Ranking 5 shapes of H₄³⁺

Shape I: Sites 1–4 are fixed in the xy plane at (0,1), (1,0), (3,0) and (4,1), with x in units of 1.4 and y in units of 1.4√3.
Shape II: Sites 1–4 are fixed in order around a square of side 2.8 about the origin of the xy plane, with 1 on the x axis.
Shape III: Sites 1–4 are fixed at (0,1,0), (1,0,0), (1,2,0) and (2,2,1), in units of 2.8/√2.
Shape IV: Sites 1–4 are fixed on the z axis at 0, 2.8, 5.6 and 8.4.
Shape V: Sites 1–4 are fixed at (0,0,0), (0,2,2), (1,1,1) and (2,0,2), in units of 2.8/√3.
Each site holds a proton. An electron in ℝ³ has H = −½Δ − Σ Zᵢ/rᵢ in atomic units, Zᵢ being the 4 charges and rᵢ its distances to them. How do I, II, III, IV and V rank by the ground energy E, and by E + U with the nuclear repulsion U?

Bounds are rounded outwards (lower ones down, upper ones up). Differences and the percentage come from the printed bounds.

First, each one's point group, its repulsion, and the upper bound from an atomic orbital exp(−Zᵢrᵢ) on the best site:
I (C₂v): U = 3/2.8 + 2/√23.52 + 1/5.6 is in [1.6623, 1.6624]. Site 2 feels the potential 2/2.8 + 1/4.85 ≈ 0.920, and gives E ≤ −1.41.
II (D₄h): U = 4/2.8 + 2/√15.68 is in [1.9336, 1.9337]. Site 1 feels the potential 2/2.8 + 1/3.96 ≈ 0.967, and gives E ≤ −1.45.
III (C₁): U = 3/2.8 + 1/√15.68 + 2/√23.52 is in [1.7363, 1.7364]. Site 3 feels the potential 2/2.8 + 1/3.96 ≈ 0.967, and gives E ≤ −1.45.
IV (D∞h): U = 3/2.8 + 2/5.6 + 1/8.4 is in [1.5476, 1.5477]. Site 2 feels the potential 2/2.8 + 1/5.6 ≈ 0.893, and gives E ≤ −1.38.
V (C₃v): U = 3/2.8 + 3/√(62.72/3) is in [1.7275, 1.7276]. Site 3 feels the potential 3/2.8 ≈ 1.07, and gives E ≤ −1.55.

By Lieb's monotonicity theorem, E can't fall if none of the 6 distances shrinks.
E(I) ≤ E(IV): going from one to the other stretches R₁₃ from 4.85 to 5.6, R₁₄ from 5.6 to 8.4 and R₂₄ from 4.85 to 5.6.
E(II) ≤ E(III): sending II's sites 1–4 to III's 1, 2, 4, 3 stretches R₁₃ from 3.96 to 4.85 and R₂₃ from 2.8 to 4.85.
E(III) ≤ E(I): sending III's sites 1–4 to I's 2, 1, 3, 4 stretches R₂₃ from 3.96 to 4.85 and R₂₄ from 4.85 to 5.6.

Write E = −k²/2. Relative to −½Δ + k²/2, each k/rᵢ has the eigenvalue 1/n on the nth shell of Sturmians (hydrogen orbitals with exponent k) about its site. Raising these to 1/(N+1) past shell N can only strengthen the attraction, and dropping them only weaken it, so finite matrices enclose E (Birman–Schwinger). The table has these enclosures, and how many of the 10 pairs they order.
N | I | II | III | IV | V | by E | by E+U | time
2 | [−2.07, −0.99] | [−2.09, −1.14] | [−2.07, −1.03] | [−2.06, −0.93] | [−2.07, −1.04] | 0 | 0 | 60 ms
4 | [−1.60, −1.38] | [−1.72, −1.61] | [−1.64, −1.46] | [−1.57, −1.27] | [−1.66, −1.50] | 2 | 0 | 60 ms
6 | [−1.546, −1.491] | [−1.691, −1.658] | [−1.590, −1.546] | [−1.494, −1.405] | [−1.623, −1.586] | 7 | 6 | 0.1 s
9 | [−1.532, −1.514] | [−1.682, −1.670] | [−1.578, −1.563] | [−1.473, −1.448] | [−1.613, −1.599] | 10 | 10 | 0.9 s

With the best bounds above, the differences in E are V − II in [0.057, 0.083], III − V in [0.021, 0.050], I − III in [0.031, 0.064] and IV − I in [0.041, 0.084]. So II < V < III < I < IV. The widest enclosure is 13% of the least difference between II and IV, 0.197. Despite a smaller U, V binds the electron better than III. The single orbitals wrongly put V below II. The differences in E + U are V − IV in [0.014, 0.054], I − V in [0.001, 0.034], III − I in [0.009, 0.044] and II − III in [0.078, 0.106]. So IV < V < I < III < II. V beats I although its nuclei repel more.